Glauber dynamics of the Ising ferromagnet in a field on the centred square lattice

Every site of the centred square lattice (each corner site has 4 axial bonds and 4 diagonal bonds; each centre site has 4 diagonal bonds) has a spin + or −. A configuration's weight has a factor 4/3 per bond with equal spins and 5 per +. At rate 1 each site is redrawn given the rest. Bound the generator's least nonzero decay rate Δ, for all large periodic systems whose sides are multiples of 6 cells.

All bounds and ranges are rounded outwards (lower limits down, upper ones up). The percentage width comes from the printed bounds.

Dobrushin's bound. A one-site difference between two coupled copies heals at rate 1. It spreads to a neighbour no faster than its influence, the total variation by which it changes that neighbour's law. So Δ ≥ 1 − Σ influence. Throughout, outside neighbours are treated as independent, even if shared or adjacent, which only adds cases. A site's law, as one neighbour (the partner) changes, with one row for each value of its odds:
other neighbours | odds +:− without the partner | P(+) if the partner is +, − | influence (decimals rounded up)
corner site, axial bond (largest only):
axial +++, diagonal +−−− | 20:3 | 80/89, 5/6 | 35/534
axial +++, diagonal −−−− | 15:4 | 5/6, 45/61 | 35/366
axial ++−, diagonal −−−− | 135:64 | 45/61, 405/661 | 0.1250
axial +−−, diagonal −−−− | 1215:1024 | 405/661, 3645/7741 | 0.1419
axial −−−, diagonal −−−− | 10935:16384 | 3645/7741, 32805/98341 | 0.1373
corner site, diagonal bond (largest only):
axial ++++, diagonal −−− | 20:3 | 80/89, 5/6 | 35/534
axial +++−, diagonal −−− | 15:4 | 5/6, 45/61 | 35/366
axial ++−−, diagonal −−− | 135:64 | 45/61, 405/661 | 0.1250
axial +−−−, diagonal −−− | 1215:1024 | 405/661, 3645/7741 | 0.1419
axial −−−−, diagonal −−− | 10935:16384 | 3645/7741, 32805/98341 | 0.1373
centre site, diagonal bond:
diagonal +++ | 320:27 | 1280/1361, 80/89 | 0.0417
diagonal ++− | 20:3 | 80/89, 5/6 | 35/534
diagonal +−− | 15:4 | 5/6, 45/61 | 35/366
diagonal −−− | 135:64 | 45/61, 405/661 | 0.1250
With the largest influences rounded up, weighting corner and centre sites 11:7 multiplies each term by the neighbour's weight over the site's, and 1 − max(4·0.1419 + (28/11)·1/8, (44/7)·0.1419) gives Δ ≥ 0.108.

Pairs. Minus the generator is a sum H of projectors hₓ = 1 − (conditional average over site x), which commute unless adjacent, so H² ≥ H + Σ{h,h′} over bonds. Also {h,h′} ≥ −c(th + h′/t) for any t > 0, with c the two sites' maximal correlation given the rest. The largest distinct values:
bond | their odds without each other | joint weights | c²
axial | 135:64, 1215:1024 | [[164025,103680], [58320,65536]] | 0.01773
axial | 1215:1024, 1215:1024 | [[1476225,933120], [933120,1048576]] | 0.02012
axial | 1215:1024, 10935:16384 | [[13286025,14929920], [8398080,16777216]] | 0.01947
axial | 10935:16384, 10935:16384 | [[119574225,134369280], [134369280,268435456]] | 0.01885
diagonal | 135:64, 135:64 | [[18225,6480], [6480,4096]] | 0.01562
diagonal | 1215:1024, 15:4 | [[18225,3645], [11520,4096]] | 0.01356
diagonal | 1215:1024, 135:64 | [[164025,58320], [103680,65536]] | 0.01773
diagonal | 10935:16384, 135:64 | [[1476225,524880], [1658880,1048576]] | 0.01716
So c ≤ 0.1419 on axial bonds and 0.1332 on diagonal bonds. Then weighting corner and centre sites 5:3 multiplies each term by the neighbour's weight over the site's, and 1 − max(4·0.1419 + (12/5)·0.1332, (20/3)·0.1332) gives Δ ≥ 0.112.

The coefficient of h may depend on the other sites, which h leaves alone. An exact check shows {h,h′} + ah + a′h′ ≥ 0 with these a, listed by the site's odds without its partner, for partner +, −:
corner site, axial bond: 81920:2187 → 0.05, −0.02; 5120:243 → 0.07, −0.02; 10935:16384 → 1.59, 0.65; 320:27 → 0.08, −0.03; 1215:1024 → 0.5, −0.08; 20:3 → 0.11, −0.04; 135:64 → 0.26, −0.05; 15:4 → 0.15, −0.04
centre site, diagonal bond: 320:27 → 0.09, −0.02; 20:3 → 0.13, −0.03; 15:4 → 0.21, −0.02; 135:64 → 0.41, 0.09
corner site, diagonal bond: 81920:2187 → 0.04, −0.04; 5120:243 → 0.05, −0.04; 320:27 → 0.06, −0.05; 20:3 → 0.09, −0.06; 15:4 → 0.13, −0.09; 135:64 → 0.21, −0.13; 1215:1024 → 0.41, −0.25; 10935:16384 → 1.42, −0.56
Over its bonds, a site's a add up, for example, to −0.02 + 3·0.07 + 4·0.05 = 0.39 amid axial +++−, diagonal ++++ (corner); −2·0.04 + 2·0.15 − 2·0.06 + 2·0.13 = 0.36 amid axial ++−−, diagonal ++−− (corner); −3·0.03 + 0.11 + 4·0.09 = 0.38 amid axial +−−−, diagonal ++++ (corner); −3·0.04 + 0.15 − 0.06 + 3·0.13 = 0.36 amid axial +−−−, diagonal +++− (corner); −4·0.04 + 4·0.13 = 0.36 amid axial −−−−, diagonal ++++ (corner); −0.02 + 3·0.13 = 0.37 amid diagonal +++− (centre); −2·0.03 + 2·0.21 = 0.36 amid diagonal ++−− (centre); −3·0.02 + 0.41 = 0.35 amid diagonal +−−− (centre). The largest possible sum is 0.39, so Δ ≥ 0.61.

Clusters. A semidefinite program shares the products in H² among the bonds and the connected sets of k sites, so that each set's Σb{h,h′} + Σah is ≥ 0 for every boundary. Then Δ ≥ 1 − Σa, summed over the sets that contain a site.
k | shapes | boundary cases | Δ ≥ (each a constant) | Δ ≥ (each a depends on the neighbours) | unknowns in the latter | seconds
2 | 2 | 68 | 0.112 | 0.663 | 40 | 0.07
3 | 5 | 806 | 0.148 | 0.718 | 231 | 2
Without the positive products of non-neighbours, k = 3 gives 0.697.

Upper bound. Δ ≤ ⟨H²⟩/⟨H⟩ for any test function. Take Σεₓuₓ, with u = 1, −1 on +, − and ε of one sign, of size 2:1 on corner and centre sites. With dₓ = hₓuₓ, the ratio is 1 + 2Σ_bonds Re(ε*ε′)⟨dd′⟩/Σ_sites |ε|²⟨d²⟩. Each average lies between its extremes over all boundary conditions of a surrounding patch:
patch | ⟨d²⟩ corner | ⟨d²⟩ centre | ⟨dd′⟩ axial | ⟨dd′⟩ diagonal | Δ ≤
14 sites (0.06 s) | 0.098 to 0.15 | 0.237 to 0.285 | −0.00609 to −0.00191 | −0.00885 to −0.00435 | 0.887
20 sites (0.9 s) | 0.098 to 0.122 | 0.238 to 0.25 | −0.00322 to −0.00193 | −0.00604 to −0.00438 | 0.864
Per cell, the last is 1 + (−16·0.00193 − 16·0.00438)/(4·0.122 + 0.25). So 0.718 ≤ Δ ≤ 0.864, a width of 17% of the upper bound.